Raising a lower bound with batches of operators: two C–H σ bonds and one unpaired electron of the radical C[CH]S with its C1–H6 bond stretched to 1.95 Å

The radical C₂H₅S (SMILES C[CH]S, with its heavy atoms numbered from the left), with its C1–H6 bond stretched from 1.09 to 1.95 Å. Bond lengths in Å: C1–H5 1.10. We keep 5 electrons in 5 localized ROHF/6-31G* orbitals of the doublet, and freeze the other 28. Filled in the mean field: 1 = σ(C1–H5), 2 = σ(C1–H6). Half filled: 3 = p(C2). Empty: 4 = σ*(C1–H6), 5 = σ*(C1–H5).

Let a_p and b_p remove an up and a down electron from orbital p, and E_pq = a_p†a_q + b_p†b_q. Then H = Σ h_pq E_pq + ½ Σ (pq|rs) (E_pq E_rs − δ_qr E_ps) is defined by these rounded integrals, with h_pq = h_qp and (pq|rs) = (qp|rs) = (rs|pq). Any others are set to zero. That can drop small repulsion integrals, apart from their mean field, which we add to h. With that and the rounding, this H is only a model of the active space. Energies are in millihartree.
h11 = −2298, h22 = −1737, h33 = −1310, h44 = −1593, h55 = −1391, h12 = −51, h13 = 33, h14 = −21, h15 = −154, h23 = 32, h24 = −247, h25 = −32, h34 = 57, h35 = −50, h45 = −53
(11|11) = 689, (11|22) = 328, (11|33) = 264, (11|44) = 385, (11|55) = 631, (22|22) = 463, (22|33) = 231, (22|44) = 462, (22|55) = 323, (33|33) = 489, (33|44) = 256, (33|55) = 262, (44|44) = 506, (44|55) = 383, (55|55) = 629
(12|12) = 15, (13|13) = 15, (14|14) = 23, (15|15) = 152, (23|23) = 9, (24|24) = 155, (25|25) = 12, (34|34) = 14, (35|35) = 12, (45|45) = 21
(11|12) = −3, (11|13) = −52, (11|14) = −10, (11|15) = 14, (11|23) = −13, (11|24) = 119, (11|25) = 25, (11|34) = −11, (11|35) = 32, (11|45) = 3, (22|12) = 22, (22|13) = −7, (22|14) = 19, (22|15) = 60, (22|23) = 22, (22|24) = −18, (22|25) = −2, (22|34) = −32, (22|45) = 12, (33|12) = −6, (33|13) = 36, (33|15) = 25, (33|23) = −29, (33|24) = 40, (33|25) = −2, (33|34) = 44, (33|35) = −30, (33|45) = −16, (44|12) = 17, (44|13) = −8, (44|14) = 13, (44|15) = 88, (44|23) = 13, (44|24) = 22, (44|25) = −2, (44|34) = −31, (44|45) = 4, (55|12) = −4, (55|13) = −47, (55|14) = −9, (55|15) = −5, (55|23) = −12, (55|24) = 119, (55|25) = 22, (55|34) = −9, (55|35) = 35
(12|13) = −2, (12|14) = 18, (12|15) = 13, (12|23) = 2, (12|24) = 4, (12|25) = 8, (12|34) = −3, (12|35) = −3, (12|45) = 13, (13|14) = −2, (13|15) = 15, (13|23) = −4, (13|24) = −4, (13|25) = −6, (13|34) = 7, (13|35) = −9, (13|45) = −6, (14|15) = 7, (14|23) = 2, (14|24) = 2, (14|25) = 11, (14|35) = −4, (14|45) = 18, (15|23) = −5, (15|24) = 43, (15|25) = −7, (15|34) = −5, (15|35) = −23, (15|45) = −7, (23|24) = −26, (23|34) = −8, (23|35) = 2, (23|45) = 4, (24|25) = 9, (24|34) = 15, (24|35) = 3, (24|45) = −9, (25|45) = 14, (34|35) = −6, (34|45) = −4

E₀ is the lowest energy of this finite-basis H for 5 electrons with total spin 1/2. ⟨H⟩ is linear in the moments γ_pq = ⟨E_pq⟩ and Γ(pq|rs) = ⟨E_pq E_rs⟩ − δ_qr γ_ps, the spin-free one- and two-electron reduced density matrices (RDMs). As H is real, we can take the state to be real, with γ_pq = γ_qp and Γ(pq|rs) = Γ(rs|pq) = Γ(qp|sr). Minimizing ⟨H⟩ over all values of the moments that meet a chosen set of necessary conditions is a semidefinite program, and gives a lower bound (the variational 2-RDM method, or bootstrap).

Our operators are the excitations E_pq, the triplet excitations M_pq = √6 b_p†a_q, the singlet pairs S_pq = b_q a_p + b_p a_q, the triplet pairs T_pq = √6 a_q a_p, the hole pairs S† and T†, and c_p = √2 a_p and c†. The square roots only clear fractions. Averaging a state over all directions of its spin leaves γ and Γ unchanged, so we always do so, for trial states too. Then γ and Γ determine the averages of our operators' products, through ⟨a_p†a_q⟩ = γ_pq/2, ⟨a_p†b_r†b_s a_q⟩ = [2Γ(pq|rs) + Γ(ps|rq)]/6 and ⟨a_p†a_r†a_s a_q⟩ = [Γ(pq|rs) − Γ(ps|rq)]/6, and the same with a and b exchanged.

The N-representability conditions that we impose are:
- Sum rules, two for the number of electrons and one for the total spin: Σ γ_pp = 5, Σ_r Γ(pq|rr) = 4γ_pq and Σ Γ(pq|qp) = −4.
- The square O†O has ⟨O†O⟩ ≥ 0 for every real combination O of the operators in a chosen basis, so that their moment matrix ⟨A†B⟩ is positive semidefinite. It has a block for each type of operator, and the constant 1 counts as type E. Complete blocks give the P (S, T), Q (S†, T†) and G (E, M) conditions.

For a cubic operator O, the three-body terms cancel in the anticommutator {O†, O} = O†O + OO†, which we take as its square. So ⟨{O†, O}⟩ ≥ 0 is one more condition on the same moments (Erdahl). Cubic operators in the basis get blocks of their own, with entries ⟨{A†, B}⟩. The blocks Ec and Ma hold the products E_pq c_r (spin 1/2) and M_pq a_r (spin 3/2), and if complete they give the T2 condition. Sc and Ta hold S_pq c_r (spin 1/2) and T_pq a_r (spin 3/2), and give T1. Not all are independent, as S_pq c_r + S_qr c_p + S_rp c_q = 0.

This H is small enough to diagonalize, so we do that first. To make a trial state, we take the main kets of the exact lowest state, and optimize and round their amplitudes. This trial state, which we don't normalize, gives an upper bound. In its kets, pq creates the singlet pair a_p†b_q† + a_q†b_p†, pp creates a_p†b_p†, and a lone p creates a_p†.
ψ = 500|11 22 3⟩ − 128|11 44 3⟩ − 44|22 55 3⟩ − 29|11 33 4⟩ − 25|11 34 2⟩ + 16|11 44 2⟩ + 12|44 55 3⟩ − 10|11 45 3⟩ + 9|11 33 2⟩ − 9|22 55 1⟩ + 8|12 45 3⟩ + 6|11 22 4⟩ + 6|13 22 5⟩ + 6|22 33 5⟩ − 6|22 44 3⟩ − 5|15 24 3⟩ + 5|22 34 1⟩ + 4|12 33 5⟩ − 3|11 55 3⟩ − 3|12 55 3⟩ + 3|14 33 2⟩ + 3|15 44 3⟩ − 3|22 45 3⟩ + 3|33 55 4⟩ − 2|11 24 5⟩ − 2|11 33 5⟩ + 2|13 44 2⟩ − 2|13 44 5⟩ + 2|15 33 2⟩ − 2|22 45 1⟩ + 2|25 44 3⟩ − 2|33 44 5⟩ + 2|34 55 2⟩ + 2|44 55 1⟩ + |14 55 3⟩ − |15 44 2⟩
Its energy is U ≈ −6040.693, and its correlation energy, counted from its first ket, is 61. The orbitals hold 1.98, 1.86, 1.00, 0.13 and 0.02 electrons, each rounded separately. By the gap we mean U minus the lower bound, and by a gain or loss a rise or fall of the lower bound. We also use E₀ to judge our progress and decide when to stop.

We start with every linear and quadratic operator in the basis. The bound is then −6045.51.

For a large molecule, one solve for each operator is too slow, so here we add batches of up to 7. A candidate is an operator or small group that would give its block a negative eigenvalue at the minimizer, and its square is that of the lowest eigenvector. In each round we shortlist up to 80 candidates, by cheap estimates that use ψ. Choices are made before rounding, and ties or very near ties are broken arbitrarily. Gains, losses and computed bounds follow from the rounded gaps, so a very small gain or loss shows as zero. Moments, matrix entries, weights and other diagnostics are each rounded from unrounded values, so they can disagree in the last digits, or show as zero when small. Numbers are computed in floating point unless they are called proved. Proved bounds are rounded outwards, and the windows between them come from the printed numbers, as do percentages. By the minimizer we mean the optimal moments, taken near their analytic centre if they aren't unique.

If a square averages to −v at the minimizer, forcing it up to zero should raise the bound by about kv²/2, where k is its stiffness. A new operator often gains more than that, since it allows other squares too. One extra solve gives the stiffness of every square: 1/k = gᵀ(∇²Φ)⁻¹g, where g is the gradient of that average with respect to the independent moments, and Φ = −μ Σ log det is the interior-point solver's barrier, summed over the blocks and scalar inequalities, at the central path's point with μ = gap/200.

Candidates can overlap, if they push the minimizer the same way. With C_ij = g_iᵀ(∇²Φ)⁻¹g_j, the overlap of two is C_ij/√(C_ii C_jj), and a batch's joint estimate is the maximum of w·v − wᵀCw/2 over weights w ≥ 0. We fill batches in several ways: by violation per operator, by estimate per operator, by whatever adds most to the joint estimate per operator, and by estimate within each of the two most promising blocks, if that gives a full batch that is new. To offset the factors √6, we divide the violations in blocks Ma and Ta by 1.5 before comparing them. We then solve again for each batch and keep the best. The gains of single candidates and pairs are shown only for comparison, and the pairs are mostly those with the lowest and highest overlaps.

The dual solution is a certificate: it writes ⟨H⟩ as the bound plus nonnegative terms, such as weighted squares. A term's slack is its value in ψ, so the slacks add up to the gap and show where the bound, or ψ, falls short. In a tight certificate, an operator's square can therefore have a large weight only if the operator nearly annihilates ψ. A certificate's split into squares isn't unique, so squares that we quote in different places can come from different splits.

Round 1. The gap is 4.82.
Slack in each block or other part of the certificate, leaving out any that rounds to zero: E 1.98, M 1.72, S 0.29, S† 0.50, T 0.21, T† 0.12.
Terms with most slack, taking at most one from each block: the square of M15 + 0.48 M24 − 0.35 M14 + 0.27 M55 + … with weight 47 has 0.8; the square of E55 + 0.98 E11 − 0.67 E12 − 2 + … with weight 73 has 0.7; the square of S24† − 0.86 S14† − 0.65 S23† − 0.51 S22† + … with weight 11 has 0.29.
The off-diagonal moments that lower the minimizer's energy most, relative to ψ, are γ34 = −0.038 (−0.008 in ψ; coefficient 114 in ⟨H⟩, counting every term with this moment), Γ(11|13) = 0.020 (0.001 in ψ; coefficient −104 in ⟨H⟩), Γ(23|42) = 0.03 (−0.01 in ψ; coefficient −52 in ⟨H⟩) and Γ(15|24) = −0.086 (−0.067 in ψ; coefficient 86 in ⟨H⟩).
The candidates in any of the batches:
add | lowest eigenvector of the enlarged matrix | eigenvalue −v | eigenvector's square in ψ | k | kv²/2 | gain
E25c1 | E25c1 | −0.0056 | 0.0041 | 2600 | 0.04 | 0.03
E32c4 | E32c4 | −0.014 | 0.017 | 120 | 0.01 | 0.01
E35c1 | E35c1 | −0.0071 | 0.0049 | 450 | 0.01 | 0.01
M11a3 | M11a3 | −0.014 | 0.0082 | 410 | 0.04 | 0.04
M11a3, M41a4, M43a4 | 0.8 M11a3 + 0.6 M43a4 − 0.2 M41a4 | −0.021 | 0.010 | 580 | 0.13 | 0.15
M21a5, M22a5 | 0.9 M21a5 + 0.3 M22a5 | −0.0094 | 0.0043 | 1500 | 0.07 | 0.06
M42a5, M51a5 | M51a5 − 0.1 M42a5 | −0.0055 | 0.0058 | 7000 | 0.11 | 0.09
S13c2, S22c3, S23c4, S34c2 | 0.9 S23c4 − 0.5 S34c2 − 0.1 S13c2 − 0.09 S22c3 | −0.059 | 0.025 | 150 | 0.26 | 0.35
S14c5 | S14c5 | −0.010 | 0.0023 | 2200 | 0.11 | 0.11
S14c5, S23c5 | S14c5 + 0.3 S23c5 | −0.019 | 0.0086 | 2200 | 0.40 | 0.36
S23c4 | S23c4 | −0.026 | 0.0081 | 120 | 0.04 | 0.03
S24c3, S34c2 | 0.8 S24c3 + 0.6 S34c2 | −0.016 | 0.0028 | 350 | 0.04 | 0.04
S33c2 | S33c2 | −0.0083 | 0.0069 | 210 | 0.01 | 0.00
S35c1 | S35c1 | −0.0079 | 0.0038 | 460 | 0.01 | 0.01
Some pairs of them:
one | other | overlap | gain from both
E32c4 | S23c4 | 0.99 | 0.03
E35c1 | S13c2, S22c3, S23c4, S34c2 | −0.27 | 0.42
E35c1 | S23c4 | −0.03 | 0.05
E35c1 | S35c1 | 0.98 | 0.01
The batches:
filled by | candidates | sum of estimates | joint estimate | gain
most violated | S23c4; E32c4; S14c5; M11a3; S33c2; S24c3, S34c2 | 0.25 | 0.20 | 0.25
highest estimates | S14c5, S23c5; S13c2, S22c3, S23c4, S34c2; E25c1 | 0.70 | 0.70 | 0.77
best joint estimate | S14c5, S23c5; S13c2, S22c3, S23c4, S34c2; E35c1 | 0.67 | 0.77 | 0.82
block Sc only | S14c5, S23c5; S13c2, S22c3, S23c4, S34c2; S35c1 | 0.67 | 0.77 | 0.87
block Ma only | M42a5, M51a5; M11a3, M41a4, M43a4; M21a5, M22a5 | 0.31 | 0.30 | 0.42
We keep S13c2, S14c5, S22c3, S23c4, S23c5, S34c2 and S35c1. To see why S34c2 and S22c3 go together, note that S34c2|11 34 2⟩ = S22c3|11 22 3⟩. These kets have amplitudes −25 and 500 in ψ, so they cancel in S34c2 + 0.05 S22c3. Its square averages to 0.0090 in ψ, against 0.022 for S34c2 alone. The new certificate has S22c3 in the square of S35c1 + 0.77 S23c4 − 0.71 S34c2 − 0.1 S22c3 + …, with weight 12, and its cross terms with S22c3 supply −6.8 of the coefficient −16 of Γ(23|34) in ⟨H⟩.

Round 2. The gap is 3.95.
The candidates in any of the batches:
add | eigenvector | −v | in ψ | k | kv²/2 | gain
M11a5, M21a4 | M11a5 − 0.1 M21a4 | −0.0033 | 0.0045 | 4100 | 0.02 | 0.02
M14a5, M41a5 | M41a5 − 0.04 M14a5 | −0.0074 | 0.0059 | 2600 | 0.07 | 0.09
M42a5, M51a5, M52a5 | 0.9 M51a5 + 0.3 M52a5 − 0.1 M42a5 | −0.0048 | 0.0045 | 4400 | 0.05 | 0.05
S14c2 | 0.7 S34c2 + 0.6 S14c2 − 0.3 S23c4 − 0.2 S35c1 + … | −0.017 | 0.016 | 320 | 0.05 | 0.05
S25c1 | 0.9 S25c1 + 0.2 S34c2 − 0.2 S35c1 − 0.07 S23c4 + … | −0.0090 | 0.0036 | 1800 | 0.07 | 0.09
S33c1 | 0.7 S34c2 − 0.5 S23c4 − 0.5 S33c1 − 0.2 S14c5 + … | −0.011 | 0.022 | 310 | 0.02 | 0.05
S33c2 | 0.7 S34c2 − 0.5 S14c5 − 0.4 S33c2 − 0.1 S23c5 + … | −0.0015 | 0.010 | 880 | <0.01 | 0.02
S33c4 | 0.8 S33c4 + 0.5 S34c2 − 0.3 S23c4 + 0.1 S22c3 + … | −0.015 | 0.0051 | 290 | 0.03 | 0.06
S33c5 | 0.7 S33c5 + 0.6 S23c4 − 0.4 S34c2 − 0.1 S23c5 + … | −0.014 | 0.013 | 240 | 0.02 | 0.04
S34c1 | 0.7 S14c5 − 0.5 S34c2 + 0.5 S23c4 − 0.1 S34c1 + … | −0.0032 | 0.013 | 8600 | 0.04 | 0.07
S34c5 | 0.8 S35c1 + 0.5 S23c4 − 0.2 S14c5 − 0.04 S34c5 + … | −0.0028 | 0.010 | 8600 | 0.03 | 0.05
S44c2 | 0.7 S44c2 − 0.6 S34c2 + 0.5 S23c4 − 0.08 S22c3 + … | −0.019 | 0.0042 | 440 | 0.08 | 0.10
S44c3 | 0.8 S34c2 − 0.5 S23c4 + 0.08 S13c2 − 0.07 S44c3 + … | −0.013 | 0.014 | 1800 | 0.15 | 0.14
S45c3 | 0.7 S35c1 + 0.6 S34c2 − 0.4 S23c4 + 0.05 S45c3 + … | −0.0042 | 0.011 | 7800 | 0.07 | 0.08
S55c1 | 0.6 S55c1 + 0.6 S34c2 + 0.3 S14c5 − 0.3 S23c4 + … | −0.0037 | 0.011 | 6800 | 0.05 | 0.05
Some pairs of them:
one | other | overlap | gain from both
M14a5, M41a5 | S33c4 | 0.44 | 0.11
S25c1 | S44c3 | 0.04 | 0.25
S33c2 | S44c2 | −0.50 | 0.16
S44c3 | S45c3 | 0.49 | 0.20
The batches:
filled by | candidates | sum of estimates | joint estimate | gain
most violated | S44c2; S14c2; S33c4; S33c5; S44c3; S33c1; S25c1 | 0.42 | 0.35 | 0.53
highest estimates | S44c3; S44c2; S25c1; S45c3; S55c1; S14c2; S34c1 | 0.51 | 0.31 | 0.57
best joint estimate | S44c3; S25c1; S44c2; S34c5; S33c5; S33c2; S33c4 | 0.38 | 0.39 | 0.62
block Ma only | M14a5, M41a5; M42a5, M51a5, M52a5; M11a5, M21a4 | 0.14 | 0.12 | 0.29
We keep S25c1, S33c2, S33c4, S33c5, S34c5, S44c2 and S44c3.

Round 3. The gap is 3.33.
Terms with most slack: the square of E12 − 0.87 E55 − 0.84 E11 + 0.8 + … with weight 35 has 0.6; the square of S14c5 − 0.83 S25c1 + 0.78 S35c1 + 0.65 S23c4 + … with weight 13 has 0.28; the square of S13† + 0.55 S15† + 0.38 S33† − 0.35 S11† + … with weight 34 has 0.28.
The candidates in any of the batches:
add | eigenvector | −v | in ψ | k | kv²/2 | gain
M11a5, M21a4 | M11a5 − 0.1 M21a4 | −0.0035 | 0.0043 | 5300 | 0.03 | 0.04
M14a5, M41a5 | M41a5 − 0.03 M14a5 | −0.0041 | 0.0052 | 5900 | 0.05 | 0.08
M42a5, M51a5, M52a5 | 0.9 M51a5 + 0.4 M52a5 − 0.1 M42a5 | −0.0061 | 0.0043 | 4500 | 0.08 | 0.08
S11c2 | S44c2 + 0.2 S14c5 − 0.1 S33c5 + 0.03 S11c2 + … | −0.0073 | 0.0066 | 3300 | 0.09 | 0.14
S12c3 | 0.7 S33c4 + 0.5 S35c1 − 0.3 S33c5 − 0.05 S12c3 + … | −0.0037 | 0.0065 | 4200 | 0.03 | 0.06
S13c5 | 0.9 S13c5 − 0.3 S35c1 − 0.2 S33c5 + 0.1 S23c5 + … | −0.011 | 0.010 | 1100 | 0.07 | 0.09
S14c2 | 0.7 S34c2 + 0.6 S14c2 − 0.3 S23c4 + 0.09 S33c4 + … | −0.0092 | 0.0071 | 390 | 0.02 | 0.04
S15c3 | 0.7 S15c3 + 0.6 S35c1 + 0.3 S33c5 − 0.1 S23c5 + … | −0.0053 | 0.0042 | 4600 | 0.06 | 0.09
S22c4 | 0.6 S22c4 − 0.5 S34c2 + 0.5 S23c4 + 0.3 S44c2 + … | −0.0046 | 0.0053 | 1100 | 0.01 | 0.04
S25c3 | 0.8 S33c2 − 0.4 S34c2 + 0.3 S33c4 + 0.2 S25c3 + … | −0.0063 | 0.0078 | 1000 | 0.02 | 0.05
S25c4 | 0.6 S23c4 − 0.5 S25c4 − 0.4 S35c1 − 0.3 S33c4 + … | −0.0070 | 0.0043 | 580 | 0.01 | 0.06
S33c1 | 0.6 S23c4 − 0.5 S34c2 + 0.5 S33c1 − 0.2 S33c4 + … | −0.014 | 0.011 | 360 | 0.04 | 0.06
S35c2 | 0.8 S33c2 − 0.4 S34c2 + 0.3 S33c4 − 0.2 S35c2 + … | −0.0065 | 0.0082 | 920 | 0.02 | 0.05
S55c3 | 0.8 S33c2 − 0.4 S25c1 − 0.4 S35c1 + 0.03 S55c3 + … | −0.0039 | 0.0063 | 4800 | 0.04 | 0.07
S55c4 | 0.7 S23c4 − 0.4 S34c2 − 0.4 S25c1 − 0.018 S55c4 + … | −0.0023 | 0.0075 | 11000 | 0.03 | 0.06
Some pairs of them:
one | other | overlap | gain from both
S11c2 | S22c4 | −0.22 | 0.22
S12c3 | S55c4 | −0.03 | 0.12
S13c5 | S15c3 | 0.94 | 0.09
S25c3 | S35c2 | 1.00 | 0.05
The batches:
filled by | candidates | sum of estimates | joint estimate | gain
most violated | S33c1; S13c5; S14c2; S11c2; S25c4; S35c2; S25c3 | 0.27 | 0.23 | 0.40
highest estimates | S11c2; S13c5; S15c3; S55c3; S33c1; S55c4; S12c3 | 0.36 | 0.32 | 0.60
best joint estimate | S11c2; S13c5; S55c4; S12c3; S33c1; S22c4; S55c3 | 0.31 | 0.36 | 0.68
block Ma only | M42a5, M51a5, M52a5; M14a5, M41a5; M11a5, M21a4 | 0.16 | 0.16 | 0.29
We keep S11c2, S12c3, S13c5, S22c4, S33c1, S55c3 and S55c4.

Round 4. The gap is 2.654.
Slack by part: E 1.09, M 0.30, S 0.15, S† 0.10, T 0.18, T† 0.02, Sc 0.81.
Off the diagonal, the energy is lowered most by γ34 = −0.017 (−0.008 in ψ; coefficient 114 in ⟨H⟩), Γ(15|15) = −0.180 (−0.174 in ψ; coefficient 152 in ⟨H⟩), Γ(11|13) = 0.009 (0.001 in ψ; coefficient −104 in ⟨H⟩) and Γ(15|44) = −0.013 (−0.008 in ψ; coefficient 176 in ⟨H⟩).
The candidates in any of the batches:
add | eigenvector | −v | in ψ | k | kv²/2 | gain
E21c5, E45c5 | E21c5 + 0.2 E45c5 | −0.0067 | 0.0055 | 3300 | 0.074 | 0.056
S11c4, S12c5 | 0.9 S12c5 − 0.4 S25c1 − 0.2 S22c4 + 0.1 S23c4 + … | −0.013 | 0.0032 | 2500 | 0.21 | 0.271
S11c5 | 0.6 S11c5 − 0.5 S13c5 + 0.4 S35c1 − 0.3 S14c5 + … | −0.0047 | 0.0069 | 3100 | 0.034 | 0.058
S12c4 | 0.6 S12c4 − 0.5 S22c4 − 0.4 S34c2 − 0.2 S25c1 + … | −0.0095 | 0.0066 | 660 | 0.030 | 0.073
S12c5 | 0.9 S12c5 − 0.4 S25c1 + 0.3 S22c4 − 0.09 S34c2 + … | −0.0086 | 0.0051 | 2100 | 0.078 | 0.091
S13c4 | 0.7 S33c4 − 0.4 S33c1 − 0.3 S33c5 + 0.2 S13c4 + … | −0.0067 | 0.0064 | 1500 | 0.034 | 0.064
S14c2 | 0.6 S14c2 + 0.6 S34c2 + 0.4 S44c2 − 0.3 S23c4 + … | −0.012 | 0.0080 | 310 | 0.022 | 0.042
S15c2 | 0.6 S25c1 + 0.6 S15c2 − 0.4 S22c4 + 0.1 S34c2 + … | −0.0040 | 0.0025 | 10000 | 0.080 | 0.091
S15c4 | 0.7 S15c4 + 0.4 S44c2 − 0.3 S33c4 + 0.3 S22c4 + … | −0.0026 | 0.0052 | 9700 | 0.033 | 0.054
S24c1 | 0.5 S24c1 − 0.4 S44c2 − 0.4 S34c2 + 0.3 S22c4 + … | −0.0057 | 0.0070 | 760 | 0.012 | 0.044
S34c1 | 0.7 S33c1 − 0.4 S33c4 + 0.3 S34c1 − 0.3 S14c5 + … | −0.0068 | 0.0029 | 2000 | 0.046 | 0.086
S55c1 | 0.6 S55c1 + 0.5 S14c5 − 0.3 S33c4 + 0.3 S44c2 + … | −0.0042 | 0.0051 | 5600 | 0.049 | 0.094
T13a4, T13a5 | T13a5 − 0.09 T13a4 | −0.0040 | 0.0033 | 6100 | 0.049 | 0.077
Some pairs of them:
one | other | overlap | gain from both
E21c5, E45c5 | S12c5 | 0.82 | 0.091
S12c5 | S15c2 | 0.93 | 0.091
S14c2 | S34c1 | −0.17 | 0.139
S14c2 | T13a4, T13a5 | 0.00 | 0.114
The batches:
filled by | candidates | sum of estimates | joint estimate | gain
most violated | S14c2; S12c4; S12c5; S34c1; S13c4; S24c1; S11c5 | 0.256 | 0.17 | 0.421
highest estimates | S11c4, S12c5; S15c2; S55c1; S34c1; E21c5, E45c5 | 0.459 | 0.30 | 0.449
best joint estimate | S11c4, S12c5; S15c4; S55c1; S11c5; T13a4, T13a5 | 0.375 | 0.39 | 0.692
block Sc only | S11c4, S12c5; S15c2; S55c1; S34c1; S11c5; S15c4 | 0.452 | 0.35 | 0.855
We keep S11c4, S11c5, S12c5, S15c2, S15c4, S34c1 and S55c1.

Round 5. The gap is 1.799.
Off the diagonal, the energy is lowered most by Γ(11|13) = 0.010 (0.001 in ψ; coefficient −104 in ⟨H⟩), γ34 = −0.015 (−0.008 in ψ; coefficient 114 in ⟨H⟩), Γ(15|24) = −0.076 (−0.067 in ψ; coefficient 86 in ⟨H⟩) and Γ(15|44) = −0.0114 (−0.0084 in ψ; coefficient 176 in ⟨H⟩).
The candidates in any of the batches:
add | eigenvector | −v | in ψ | k | kv²/2 | gain
M11a2, M21a2 | 0.9 M11a2 + 0.4 M21a2 | −0.0071 | 0.0046 | 1800 | 0.045 | 0.053
S11c3 | 0.6 S55c1 − 0.5 S13c5 − 0.4 S33c5 + 0.04 S11c3 + … | −0.0042 | 0.0030 | 8300 | 0.073 | 0.123
S12c4 | 0.6 S22c4 − 0.5 S12c4 + 0.5 S23c4 + 0.2 S44c2 + … | −0.0052 | 0.0032 | 2000 | 0.027 | 0.046
S13c4 | 0.6 S33c2 − 0.4 S33c5 − 0.4 S13c5 + 0.2 S13c4 + … | −0.0026 | 0.0030 | 8000 | 0.027 | 0.064
S14c2 | 0.6 S14c2 + 0.6 S34c2 + 0.4 S22c4 + 0.2 S44c2 + … | −0.0079 | 0.0054 | 650 | 0.020 | 0.071
S14c3 | 0.6 S33c2 − 0.4 S33c5 − 0.4 S13c5 − 0.2 S14c3 + … | −0.0026 | 0.0029 | 8500 | 0.029 | 0.064
S22c1 | 0.4 S14c5 + 0.4 S15c4 + 0.4 S35c1 − 0.02 S22c1 + … | −0.0021 | 0.0023 | 18000 | 0.040 | 0.094
S24c1 | 0.6 S24c1 + 0.5 S23c4 − 0.5 S34c2 + 0.2 S55c1 + … | −0.0080 | 0.0053 | 870 | 0.028 | 0.053
S25c4 | 0.5 S25c4 − 0.4 S23c4 − 0.4 S44c2 + 0.3 S34c2 + … | −0.0049 | 0.0035 | 1500 | 0.018 | 0.054
S35c2 | 0.6 S33c2 − 0.6 S34c2 − 0.3 S44c2 − 0.2 S35c2 + … | −0.0034 | 0.0063 | 2800 | 0.016 | 0.043
S35c4 | 0.5 S23c4 − 0.4 S15c2 − 0.4 S35c1 + 0.05 S35c4 + … | −0.0026 | 0.0048 | 12000 | 0.041 | 0.084
S45c2 | 0.4 S45c2 + 0.4 S23c4 − 0.4 S34c2 + 0.4 S44c2 + … | −0.0050 | 0.0044 | 1500 | 0.019 | 0.082
S45c3 | 0.5 S23c4 − 0.4 S15c2 − 0.4 S35c1 − 0.05 S45c3 + … | −0.0026 | 0.0048 | 12000 | 0.041 | 0.084
S55c2 | 0.7 S15c4 + 0.4 S44c2 + 0.3 S15c2 − 0.1 S55c2 + … | −0.0032 | 0.0020 | 17000 | 0.087 | 0.111
Some pairs of them:
one | other | overlap | gain from both
S13c4 | S14c3 | 1.00 | 0.064
S13c4 | S35c4 | −0.02 | 0.152
S14c2 | S35c2 | −0.17 | 0.128
S35c4 | S45c3 | 1.00 | 0.084
The batches:
filled by | candidates | sum of estimates | joint estimate | gain
most violated | S24c1; S14c2; S12c4; S45c2; S25c4; S11c3; S35c2 | 0.201 | 0.14 | 0.380
highest estimates | S55c2; S11c3; S45c3; S35c4; S22c1; S13c4; S14c3 | 0.338 | 0.21 | 0.523
best joint estimate | S55c2; S11c3; S22c1; S14c2; S25c4; M11a2, M21a2 | 0.283 | 0.27 | 0.594
We keep M11a2, M21a2, S11c3, S14c2, S22c1, S25c4 and S55c2.

Round 6. The gap is 1.205.
Terms with most slack: the square of E24 + 0.26 E42 + 0.26 E15 − 0.85 + … with weight 194 has 0.19; the square of S15c4 + 0.79 S14c5 − 0.51 S33c4 − 0.47 S23c4 + … with weight 25 has 0.18.
Off the diagonal, the energy is lowered most by γ34 = −0.015 (−0.008 in ψ; coefficient 114 in ⟨H⟩), Γ(15|24) = −0.075 (−0.067 in ψ; coefficient 86 in ⟨H⟩) and Γ(15|44) = −0.0115 (−0.0084 in ψ; coefficient 176 in ⟨H⟩).
The candidates in any of the batches:
add | eigenvector | −v | in ψ | k | kv²/2 | gain
S12c4 | 0.4 S12c4 + 0.4 S14c2 + 0.4 S11c5 − 0.3 S35c1 + … | −0.0020 | 0.0024 | 10000 | 0.020 | 0.045
S13c4 | 0.4 S13c5 − 0.4 S33c2 + 0.4 S33c5 − 0.2 S13c4 + … | −0.0021 | 0.0025 | 11000 | 0.024 | 0.037
S14c3 | 0.4 S13c5 − 0.4 S33c2 + 0.4 S33c5 + 0.2 S14c3 + … | −0.0021 | 0.0024 | 11000 | 0.024 | 0.037
S22c5 | 0.9 S11c5 + 0.2 S55c1 + 0.2 S35c1 − 0.07 S22c5 + … | −0.0017 | 0.0010 | 26000 | 0.038 | 0.055
S24c1 | 0.6 S24c1 − 0.4 S11c5 + 0.4 S35c1 − 0.3 S34c2 + … | −0.0027 | 0.0033 | 4400 | 0.016 | 0.045
S24c5 | 0.5 S24c5 + 0.5 S12c5 − 0.4 S55c1 − 0.3 S25c1 + … | −0.0031 | 0.0019 | 3600 | 0.017 | 0.039
S25c3 | 0.6 S34c2 − 0.4 S33c2 + 0.3 S15c4 − 0.2 S25c3 + … | −0.0026 | 0.0030 | 4100 | 0.014 | 0.057
S35c2 | 0.6 S34c2 − 0.4 S33c2 + 0.3 S15c4 + 0.2 S35c2 + … | −0.0027 | 0.0032 | 3700 | 0.013 | 0.057
S44c1 | 0.7 S55c1 + 0.3 S15c4 − 0.3 S44c1 − 0.3 S23c4 + … | −0.0034 | 0.0032 | 7100 | 0.041 | 0.087
S44c5 | 0.8 S11c5 − 0.3 S22c4 − 0.2 S14c2 + 0.021 S44c5 + … | −0.0019 | 0.0013 | 26000 | 0.047 | 0.056
S45c2 | 0.4 S12c5 − 0.4 S45c2 − 0.4 S25c4 − 0.4 S55c1 + … | −0.0025 | 0.0015 | 7000 | 0.022 | 0.039
S45c3 | 0.6 S23c4 − 0.4 S35c1 − 0.4 S34c2 − 0.04 S45c3 + … | −0.0016 | 0.0044 | 14000 | 0.018 | 0.036
Some pairs of them:
one | other | overlap | gain from both
S12c4 | S44c1 | −0.03 | 0.135
S13c4 | S14c3 | 1.00 | 0.037
S22c5 | S45c3 | 0.24 | 0.086
S25c3 | S35c2 | 1.00 | 0.057
The batches:
filled by | candidates | sum of estimates | joint estimate | gain
most violated | S44c1; S24c5; S24c1; S35c2; S25c3; S45c2; S13c4 | 0.147 | 0.078 | 0.265
highest estimates | S44c5; S44c1; S22c5; S14c3; S13c4; S45c2; S12c4 | 0.216 | 0.093 | 0.290
best joint estimate | S44c5; S44c1; S14c3; S12c4; S45c3; S45c2; S22c5 | 0.210 | 0.10 | 0.336
We keep S12c4, S14c3, S22c5, S44c1, S44c5, S45c2 and S45c3. Note that (S22c5)†|11 44 3⟩ = (S44c5)†|11 22 3⟩. These kets have amplitudes −128 and 500 in ψ, so they cancel in the adjoint of S22c5 + 0.26 S44c5. Its square averages to 0.081 in ψ, against 0.57 for S22c5 alone.

With 42 operators added, the bound is −6041.562 and the gap is 0.869. We stop here, because none of the batches that we try next would close even a twentieth of the gap.

To judge what completing one block would gain, we can add up kv²/2 over the negative eigenvectors that it would have at the last minimizer:
block | lowest eigenvalue | Σ kv²/2 | gain
Ec | −0.0032 | 0.57 | 0.406
Ma | −0.0038 | 0.32 | 0.180
Sc | −0.0025 | 0.009 | 0.034
Ta | −0.0021 | 0.030 | 0.034
Completing every cubic block would leave a gap of 0.452.

Call an orbital full if it holds over 1.5 electrons in ψ, empty if under 0.5, and otherwise half-full. This is what the bound loses when a whole class of operators is taken out of the basis, leaving aside the constant and any linear operators:
block | takes electrons from | puts them into | operators | loss
Ma | full, full | full | 2 | 0.000
Sc | full, full, full | – | 2 | 0.223
Sc | full, full, half-full | – | 4 | 0.506
Sc | empty, full, full | – | 9 | 1.005
Sc | empty, full, half-full | – | 7 | 1.776
Sc | empty, empty, full | – | 8 | 0.979
Sc | full, half-full, half-full | – | 2 | 0.109
Sc | empty, half-full, half-full | – | 2 | 0.046
Sc | empty, empty, half-full | – | 4 | 0.347
Sc | empty, empty, empty | – | 2 | 0.196

The sum-of-squares certificate for the conditions that we chose, rounded to rational numbers and verified in exact arithmetic, proves E₀ ≥ −6041.563. These are some of its main squares:
weight | operator | slack
68 | S22† + 0.37 S12† + 0.25 S44† − 0.14 S24† + … | 0.02
717 | S15c2 + 0.94 S12c5 + 0.93 S25c1 − 0.03 S14c5 + … | 0.003
87 | S25c1 + 0.66 S12c5 − 0.46 S15c4 + 0.27 S14c5 + … | 0.08
66 | S11c5 + 0.27 S44c2 + 0.21 S35c1 + 0.2 S55c1 + … | 0.06
58 | S15c4 + 0.49 S14c5 + 0.45 S12c5 − 0.23 S13c5 + … | 0.05
41 | S55c1 − 0.33 S13c5 + 0.27 S44c2 − 0.22 S33c5 + … | 0.09
Note that S22†|11 44 3⟩ = S44†|11 22 3⟩. These kets have amplitudes −128 and 500 in ψ, so they cancel in S22† + 0.26 S44†. Its square averages to 0.016 in ψ, against 0.26 for S22† alone.
Since S15c4 takes an electron from the nearly empty σ*(C1–H5), and its adjoint puts an electron into the nearly full σ(C1–H5), both nearly annihilate ψ, and its square averages to only 0.0069 there.
Since S55c1 takes an electron from the nearly empty σ*(C1–H5), and its adjoint puts an electron into the nearly full σ(C1–H5), both nearly annihilate ψ, and its square averages to only 0.0040 there.

With the trial state, we have proved −6041.563 ≤ E₀ ≤ −6040.693, a window of 0.870, or 1.4% of ψ's correlation energy. Our earlier diagonalization gave E₀ ≈ −6040.805, so the lower bound is off by 0.758 and the upper by 0.112.